Forces and potentials from energy bounds for ¹Σ⁺, ³Σ⁺ and ³Π in LiHe₂⁵⁺ (line, R = 0.6 bohr)

Two electrons move in the continuum around fixed nuclei: Li, He(1) and He(2) lie on a line in that order, with spacing R, where R = 0.6. In atomic units Ĥ = h₁ + h₂ + 1/r₁₂, with h = −∇²/2 − 3/r_Li − 2/r_He(1) − 2/r_He(2). Energies omit the nuclear repulsion, 4/0.6 + 6/0.6 + 6/1.2 ≈ 21.667. The point group is C∞v, of whose rotations about the z axis only multiples of 45° are used to sort the states. In each of the sectors ¹Σ⁺ (totally symmetric), ³Σ⁺ and ³Π (transforming like x), the levels are E₀ ≤ E₁ ≤ …, with each multiplet counted once. What does an enclosure of E₀ prove about the exact state?

Bounds are rounded outwards (lower ones and ρ down, upper ones up), and the factor 2λ + 2c − s is rounded up. Relative widths come from the printed numbers.

Certified lower bounds on the levels of h include −10.245 (1σ), −7.155 (2σ), −4.552 (1π), −4.042 (3σ), −3.322 (4σ), −2.777 (2π) and −2.243 (3π). Their sums bound the levels of Ĥ, as the repulsion is positive. Bazley's projection, 1/r₁₂ ≥ (Q r₁₂ Q)⁻¹ with Q spanned by the pairs of 37 orbitals, restores part of it:

sector | some low configurations without repulsion | Bazley's E₀ ≥ | Bazley's E₁ ≥
¹Σ⁺ | (1σ)² −20.490, 1σ 2σ −17.400, (2σ)² −14.310 | −18.839 | −15.844
³Σ⁺ | 1σ 2σ −17.400, 1σ 3σ −14.287, 1σ 4σ −13.567 | −16.378 | −13.452
³Π | 1σ 1π −14.797, 1σ 2π −13.022, 1σ 3π −12.488 | −13.858 | −12.341

A normalized ψ of K correlated Gaussians has λ = ⟨Ĥ⟩ and r = (Ĥ − λ)ψ. Even with half its kinetic energy, h is certified to stay above −14.9. So with T the electrons' kinetic energy and any s > 0, Ĥ + c ≥ (T + s)/2 for c = 29.8 + s/2. Given ρ ≤ E₁ and μ ≥ ⟨r|(Ĥ + c)⁻¹|r⟩, the weighted Temple inequality bounds λ − E₀ by ε = μ(ρ + c)/(ρ − λ). Where Bazley's bound on E₀ is closer, ε is the distance to that. The part χ of ψ orthogonal to the exact state lies above ρ and has ⟨χ|Ĥ − E₀|χ⟩ ≤ ε, so ‖χ‖² ≤ b = ε/(ρ − λ) and ⟨χ|T|χ⟩ ≤ τ = 2ε + (2λ + 2c − s)b. By hydrogen's inequality ⟨χ|1/r|χ⟩ ≤ ‖χ‖‖∇χ‖, its 1/r₁₂ is at most √(bτ), and its Σ1/r over both electrons twice that. For an operator A ≥ 0, √⟨A⟩ obeys the triangle inequality, so the exact mean lies between the two values (√⟨ψ|A|ψ⟩ ± √⟨χ|A|χ⟩)², once the larger is divided by 1 − b. Each step is rounded outwards, with μ covering the rounding of λ, and each ± has one more unit in its last digit for the rounding of the root before it.

¹Σ⁺ has ρ = −15.844, s = 5 and c = 32.3. Some smaller bases give:

K | λ | μ | ε | b | τ | √(T in ψ) ± √τ | exact T
32 | −18.7253 | 0.00966 | 0.0552 | 0.0192 | 0.536 | 2.948 ± 0.734 | [4.9, 13.9]
64 | −18.72868 | 0.00106 | 0.00605 | 0.00210 | 0.0587 | 2.949 ± 0.244 | [7.3, 10.3]
128 | −18.729046 | 9.02×10⁻⁵ | 0.000515 | 0.000179 | 0.00500 | 2.9486 ± 0.0709 | [8.28, 9.12]

At K = 256 (43 s), λ = −18.7290749 and μ = 8.30×10⁻⁶. Rounding up, ε = 0.0000474, b = 0.0000474/2.8850749 = 1.65×10⁻⁵, τ = 2·0.0000474 + 22.15·1.65×10⁻⁵ = 0.000461 and √(bτ) = 8.73×10⁻⁵.

A | mean in ψ | its root ± √(bound in χ) | exact mean | relative width
T | 8.69449 | 2.9486 ± 0.0216 | [8.56, 8.83] | 3.1%
1/r₁₂ | 1.642627 | 1.28165 ± 0.00936 | [1.618, 1.667] | 3.0%
Σ1/r_Li | 4.79254 | 2.1892 ± 0.0134 | [4.73, 4.86] | 2.7%
Σ1/r_He(1) | 4.67376 | 2.1619 ± 0.0134 | [4.61, 4.74] | 2.8%
Σ1/r_He(2) | 2.67053 | 1.6342 ± 0.0134 | [2.626, 2.715] | 3.3%

³Σ⁺ has ρ = −13.452, s = 5 and c = 32.3. Some smaller bases give:

K | λ | μ | ε | b | τ | √(T in ψ) ± √τ | exact T
32 | −16.3512 | 0.0101 | 0.0268 | 0.00925 | 0.303 | 3.182 ± 0.552 | [6.9, 14.1]
64 | −16.35484 | 0.00113 | 0.00734 | 0.00253 | 0.0828 | 3.182 ± 0.289 | [8.3, 12.1]
128 | −16.355230 | 0.000102 | 0.000663 | 0.000229 | 0.00749 | 3.1825 ± 0.0867 | [9.5, 10.7]

At K = 256 (49 s), λ = −16.355262 and μ = 1.57×10⁻⁵. Rounding up, ε = 0.000102, b = 0.000102/2.903262 = 3.52×10⁻⁵, τ = 2·0.000102 + 26.89·3.52×10⁻⁵ = 0.00116 and √(bτ) = 0.000203.

A | mean in ψ | its root ± √(bound in χ) | exact mean | relative width
T | 10.12841 | 3.1825 ± 0.0342 | [9.91, 10.35] | 4.3%
1/r₁₂ | 1.01213 | 1.0060 ± 0.0144 | [0.983, 1.042] | 5.8%
Σ1/r_Li | 4.31180 | 2.0765 ± 0.0203 | [4.22, 4.40] | 4.2%
Σ1/r_He(1) | 3.96477 | 1.9912 ± 0.0203 | [3.88, 4.05] | 4.3%
Σ1/r_He(2) | 3.31543 | 1.8208 ± 0.0203 | [3.24, 3.39] | 4.5%

³Π has ρ = −12.341, s = 5 and c = 32.3 (its Gaussians also reach ³Φ, which Bazley's bound puts above −11.415). Some smaller bases give:

K | λ | μ | ε | b | τ | √(T in ψ) ± √τ | exact T
32 | −13.8304 | 0.00510 | 0.0276 | 0.0186 | 0.650 | 2.698 ± 0.808 | [3.5, 12.6]
64 | −13.8323 | 0.000897 | 0.0121 | 0.00812 | 0.284 | 2.699 ± 0.534 | [4.6, 10.6]
128 | −13.83268 | 0.000182 | 0.00244 | 0.00164 | 0.0573 | 2.699 ± 0.241 | [6.0, 8.7]

At K = 256 (81 s), λ = −13.832737 and μ = 5.41×10⁻⁵. Rounding up, ε = 0.000724, b = 0.000724/1.491737 = 0.000486, τ = 2·0.000724 + 31.94·0.000486 = 0.0170 and √(bτ) = 0.00288.

A | mean in ψ | its root ± √(bound in χ) | exact mean | relative width
T | 7.2830 | 2.699 ± 0.132 | [6.5, 8.1] | 22%
1/r₁₂ | 0.92205 | 0.9602 ± 0.0538 | [0.82, 1.03] | 23%
Σ1/r_Li | 3.54823 | 1.8837 ± 0.0760 | [3.26, 3.85] | 17%
Σ1/r_He(1) | 3.49496 | 1.8695 ± 0.0760 | [3.21, 3.79] | 17%
Σ1/r_He(2) | 2.20160 | 1.4838 ± 0.0760 | [1.98, 2.44] | 21%

The total energy E is E₀ ∈ [λ − ε, λ] plus the centres' own [21.6666, 21.6667]. The virial theorem gives the force on a uniform stretch, −R dE/dR = E + ⟨T⟩:

state | E | E + ⟨T⟩ | dE/dR | the frame tends to
¹Σ⁺ | [2.9374, 2.9377] | [11.4974, 11.7677] | [−19.62, −19.16] | expand
³Σ⁺ | [5.3112, 5.3115] | [15.2212, 15.6615] | [−26.11, −25.36] | expand
³Π | [7.8331, 7.8340] | [14.3331, 15.9340] | [−26.6, −23.8] | expand

The exact means are ordered (with overlapping ones in braces) as follows.
T: ³Π < ¹Σ⁺ < ³Σ⁺
1/r₁₂: {³Π, ³Σ⁺} < ¹Σ⁺
Σ1/r_Li: ³Π < ³Σ⁺ < ¹Σ⁺
Σ1/r_He(1): ³Π < ³Σ⁺ < ¹Σ⁺
Σ1/r_He(2): ³Π < ¹Σ⁺ < ³Σ⁺